A Robin wall in a linear-plus-quartic potential

(a) A particle on x > 0, with ψ′(0) = −(3/2)ψ(0), has H = −d²/dx² + V with V = x⁴/2 − x/2 (ħ²/2m = 1). Enclose its lowest energy E₀.
(b) As in (a), with V = x⁴/2 − 4x.

Bounds are rounded outwards (lower ones down, upper ones up). Gaps and percentages come from the rounded numbers as printed.

(a) The energy is ∫(ψ′² + Vψ²) − (3/2)ψ(0)². Completing the square with any W gives ∫((ψ′ + Wψ)² + Uψ²), with U = V + W′ − W², plus a boundary term. The boundary term is (W(0) − 3/2)ψ(0)², so W(0) = 3/2 gives E₀ ≥ inf U.

For W = 3/2, U = x⁴/2 − x/2 − 9/4, and
  U + 5/2 = x⁴/2 − x/2 + 1/4 = (x − 2/3)²(x²/2 + 2x/3 + 19/36) + (5/36)(x − 1/3)² ≥ 0
so E₀ ≥ −5/2 = −2.5.

With W = 3/2 + ax, inf U is largest near a = −0.144. For W = 3/2 − x/6, U = x⁴/2 − x/2 − 1/6 − (x²/36 − x/2 + 9/4), and
  U + 121/50 = x⁴/2 − x²/36 + 1/300 = (1/2)(x² − 1/36)² + 191/64800 ≥ 0
so E₀ ≥ −121/50 = −2.42.

With W = 3/2 + ax + bx², inf U is largest near a = −0.117 and b = 0.215. For W = 3/2 − 9x/80 + x²/5, U = x⁴/2 − x/2 + 2x/5 − 9/80 − (x⁴/25 − 9x³/200 + 3921x²/6400 − 27x/80 + 9/4), and
  U + 1521/640 = (x − 2/3)²(23x²/50 + 79x/120 + 253/11520) + (223/5760)(x − 1/3)² ≥ 0
so E₀ ≥ −1521/640 > −2.3766.

Upper bound. In this form of the energy a trial state needs no condition at 0. Take ψ = (1 + x/2)φ with φ = e^(−2x), so that ψ′/φ = −x − 3/2. Averaging over the normalized φ², ⟨xⁿ⁺¹⟩/⟨xⁿ⟩ = (n + 1)/4, so ⟨x⟩ = 1/4, ⟨x²⟩ = 1/8, ⟨x³⟩ = 3/32, ⟨x⁴⟩ = 3/32, ⟨x⁵⟩ = 15/128 and ⟨x⁶⟩ = 45/256. Then
  norm = ⟨x²/4 + x + 1⟩ = 1/32 + 1/4 + 1 = 41/32
  kinetic = ⟨x² + 3x + 9/4⟩ = 1/8 + 3/4 + 9/4 = 25/8
  potential = ⟨x⁶/8 + x⁵/2 + x⁴/2 − x³/8 − x²/2 − x/2⟩ = 45/2048 + 15/256 + 3/64 − 3/256 − 1/16 − 1/8 = −147/2048
Also ψ(0)²/∫φ² = 4, so E₀ ≤ (25/8 − 147/2048 − 6)/(41/32) = −6035/2624 < −2.2999.

Take ψ = (1 + 3x/2 + 3x²/2)φ with φ = e^(−3x), so that ψ′/φ = −9x²/2 − 3x/2 − 3/2. Averaging over the normalized φ², ⟨xⁿ⁺¹⟩/⟨xⁿ⟩ = (n + 1)/6, so ⟨x⟩ = 1/6, ⟨x²⟩ = 1/18, ⟨x³⟩ = 1/36, ⟨x⁴⟩ = 1/54, ⟨x⁵⟩ = 5/324, ⟨x⁶⟩ = 5/324, ⟨x⁷⟩ = 35/1944 and ⟨x⁸⟩ = 35/1458. Then
  norm = ⟨9x⁴/4 + 9x³/2 + 21x²/4 + 3x + 1⟩ = 1/24 + 1/8 + 7/24 + 1/2 + 1 = 47/24
  kinetic = ⟨81x⁴/4 + 27x³/2 + 63x²/4 + 9x/2 + 9/4⟩ = 3/8 + 3/8 + 7/8 + 3/4 + 9/4 = 37/8
  potential = ⟨9x⁸/8 + 9x⁷/4 + 21x⁶/8 + 3x⁵/8 − 7x⁴/4 − 21x³/8 − 3x²/2 − x/2⟩ = 35/1296 + 35/864 + 35/864 + 5/864 − 7/216 − 7/96 − 1/12 − 1/12 = −205/1296
Also ψ(0)²/∫φ² = 6, so E₀ ≤ (37/8 − 205/1296 − 9)/(47/24) = −125/54 < −2.3148.

So −2.3766 ≤ E₀ ≤ −2.3148, a gap of 37% of the height above the sum of min V and the bare contact level (0.166). Numerically (uncertified) E₀ ≈ −2.32037. On the same scale the lower bounds −2.5000, −2.4200 and −2.3766 miss it by 108%, 60% and 34%, and the upper bounds −2.2999 and −2.3148 by 12% and 3.4%.

(b) The boundary term is (W(0) − 3/2)ψ(0)², so W(0) = 3/2 gives E₀ ≥ inf U.

For W = 3/2, U = x⁴/2 − 4x − 9/4, and
  U + 121/20 = x⁴/2 − 4x + 19/5 = (1/2)(x² − 8/5)² + (8/5)(x − 5/4)² + 1/50 ≥ 0
so E₀ ≥ −121/20 = −6.05.

With W = 3/2 + ax, inf U is largest near a = −0.916. For W = 3/2 − x, U = x⁴/2 − 4x − 1 − (x² − 3x + 9/4), and
  U + 243/50 = x⁴/2 − x² − x + 161/100 = (1/2)(x² − 7/5)² + (2/5)(x − 5/4)² + 1/200 ≥ 0
so E₀ ≥ −243/50 = −4.86.

With W = 3/2 + ax + bx², inf U is largest near a = −1.72 and b = 0.707. For W = 3/2 − 5x/3 + 2x²/3, U = x⁴/2 − 4x + 4x/3 − 5/3 − (4x⁴/9 − 20x³/9 + 43x²/9 − 5x + 9/4), and
  U + 33/8 = x⁴/18 + 20x³/9 − 43x²/9 + 7x/3 + 5/24 = x(x − 13/12)²(x/18 + 253/108) + (67/288)(x − 9/10)² + 217x/77760 + 191/9600 ≥ 0
so E₀ ≥ −33/8 > −4.13.

Upper bound. Take ψ = (1 + x)φ with φ = e^(−2x), so that ψ′/φ = −2x − 1. Averaging over the normalized φ², ⟨xⁿ⁺¹⟩/⟨xⁿ⟩ = (n + 1)/4, so ⟨x⟩ = 1/4, ⟨x²⟩ = 1/8, ⟨x³⟩ = 3/32, ⟨x⁴⟩ = 3/32, ⟨x⁵⟩ = 15/128 and ⟨x⁶⟩ = 45/256. Then
  norm = ⟨x² + 2x + 1⟩ = 1/8 + 1/2 + 1 = 13/8
  kinetic = ⟨4x² + 4x + 1⟩ = 1/2 + 1 + 1 = 5/2
  potential = ⟨x⁶/2 + x⁵ + x⁴/2 − 4x³ − 8x² − 4x⟩ = 45/512 + 15/128 + 3/64 − 3/8 − 1 − 1 = −1087/512
Also ψ(0)²/∫φ² = 4, so E₀ ≤ (5/2 − 1087/512 − 6)/(13/8) = −2879/832 < −3.46.

Take ψ = (1 + x + 5x²/2)φ with φ = e^(−5x/2), so that ψ′/φ = −25x²/4 + 5x/2 − 3/2. Averaging over the normalized φ², ⟨xⁿ⁺¹⟩/⟨xⁿ⟩ = (n + 1)/5, so ⟨x⟩ = 1/5, ⟨x²⟩ = 2/25, ⟨x³⟩ = 6/125, ⟨x⁴⟩ = 24/625, ⟨x⁵⟩ = 24/625, ⟨x⁶⟩ = 144/3125, ⟨x⁷⟩ = 1008/15625 and ⟨x⁸⟩ = 8064/78125. Then
  norm = ⟨25x⁴/4 + 5x³ + 6x² + 2x + 1⟩ = 6/25 + 6/25 + 12/25 + 2/5 + 1 = 59/25
  kinetic = ⟨625x⁴/16 − 125x³/4 + 25x² − 15x/2 + 9/4⟩ = 3/2 − 3/2 + 2 − 3/2 + 9/4 = 11/4
  potential = ⟨25x⁸/8 + 5x⁷/2 + 3x⁶ − 24x⁵ − 39x⁴/2 − 24x³ − 8x² − 4x⟩ = 1008/3125 + 504/3125 + 432/3125 − 576/625 − 468/625 − 144/125 − 16/25 − 4/5 = −11376/3125
Also ψ(0)²/∫φ² = 5, so E₀ ≤ (11/4 − 11376/3125 − 15/2)/(59/25) < −3.55.

So −4.13 ≤ E₀ ≤ −3.55, a gap of 24% of the height above the sum of min V and the bare contact level (2.41). Numerically (uncertified) E₀ ≈ −3.619. On the same scale the lower bounds −6.05, −4.86 and −4.13 miss it by 101%, 51% and 21%, and the upper bounds −3.46 and −3.55 by 6.6% and 2.9%.